Randomly frozen atoms in a harmonic two-leg ladder: the zero-point energy

Atoms of mass 1 on the infinite two-leg ladder have one displacement x each. A site has 2 leg bonds and 1 rung bond. A bond costs ½K(x_i − x_j)², with K = 1 (leg) and 2 (rung). Independently, with probability 1/2, each atom is frozen in place.
Bound the quantum ground-state energy per atom, e, with ħ = 1.

Bounds and ranges, including those in percent, are rounded outwards (lower ends down, upper ends up). Gaps and other percentages come from the printed bounds.

Let ξ = 1 or 0 be the factor on an atom's inverse mass, so that ξ_k = ⟨ξᵏ⟩ = 1/2 for every k ≥ 1. With D the force-constant matrix in mass-weighted coordinates, e = ½ tr √D per atom. This is 0.926281 to 0.926330 if every ξ = 1, and 0 if every ξ = 0. It is jointly concave in the ξ's and, as a trace norm, jointly convex in their square roots. By Jensen's inequality, the uniform crystal with ξ = 1/2 gives e ≤ 0.656, and that with ξ = 1/4 = ⟨√ξ⟩² gives e ≥ 0.463. The latter is also the energy of two pure domains, up to rounding.

At most μ₀ = 1/2 mode per atom can have ω > 0. The moments μ_k = tr Dᵏ per atom are sums over closed walks on the atoms. Staying has the weight 4/m, and stepping along a bond −K/m. Using one atom j times brings a factor ξ_j:
μ₁ = 4ξ₁ = 2
μ₂ = 16ξ₂ + 6ξ₁² = 19/2
μ₃ = 64ξ₃ + 72ξ₁ξ₂ = 50
μ₄ = 256ξ₄ + 384ξ₁ξ₃ + 210ξ₂² + 36ξ₁²ξ₂ + 16ξ₁⁴ = 282
μ₅ = 1024ξ₅ + 1920ξ₁ξ₄ + 2280ξ₂ξ₃ + 360ξ₁²ξ₃ + 360ξ₁ξ₂² + 320ξ₁³ξ₂ = 1672

Now 2e sums ω over the modes, and μ_k sums ω²ᵏ. By Hölder's inequality, e ≤ ½√(μ₀μ₁) ≤ 0.5000 and e ≥ ½√(μ₁³/μ₂) ≥ 0.4588. Polynomials that are nonnegative for ω ≥ 0 and have no odd power beyond ω, summed over the modes, do better:
(ω − 1.5)²(ω − 2.5)²(ω² + 8ω + 19.75) = ω⁶ − 20.75ω⁴ + 238.1875ω² − 480ω + 277.734375 ≥ 0, so 960e ≤ 277.734375μ₀ + 238.1875μ₁ − 20.75μ₂ + μ₃, or e ≤ 0.4877.
ω(ω − 2)²(ω − 2.5)²(404ω³ + 3636ω² + 11821ω + 14580) = 404ω⁸ − 8682ω⁶ + 72845.25ω⁴ − 360575ω² + 364500ω ≥ 0, so 729000e ≥ 360575μ₁ − 72845.25μ₂ + 8682μ₃ − 404μ₄, or e ≥ 0.4791.

Such polynomials with n double roots need the moments up to μ_2n, and the best roots are Gauss nodes. The moments are exact, from an expansion in the fluctuations of ξ with the listed number of terms.
n | μ_2n/μ_(2n−1) | terms | e ≥ | e ≤ | gap/upper bound | seconds from n − 1 to n
2 | 5.64 | 117 | 0.4805 | 0.4876 | 1.5% | 0.003
3 | 6.15 | 451 | 0.48469 | 0.48630 | 0.33% | 0.003
4 | 6.47 | 1550 | 0.48556 | 0.48613 | 0.12% | 0.007
5 | 6.67 | 4970 | 0.485856 | 0.486065 | 0.043% | 0.02
6 | 6.81 | 15224 | 0.485969 | 0.486051 | 0.017% | 0.04
8 | 7.01 | 131974 | 0.486025 | 0.486044 | 0.0039% | 0.4
9 | 7.08 | 378372 | 0.486034 | 0.486043 | 0.0019% | 1
In all, 0.486034 ≤ e ≤ 0.486043.

The random mixture lies 4.937% to 4.946% above two pure domains. At other probabilities, with n = 10:
probability | μ₁ | μ₂ | e ≥ | e ≤ | excess over domains
0.1 | 3.6 | 19.26 | 0.84501 | 0.84560 | 1.35% to 1.44%
0.25 | 3 | 15.375 | 0.715268 | 0.715366 | 2.95% to 2.98%
0.75 | 1 | 4.375 | 0.246731 | 0.246732 | 6.541% to 6.548%
0.9 | 0.4 | 1.66 | 0.099491 | 0.099492 | 7.403% to 7.411%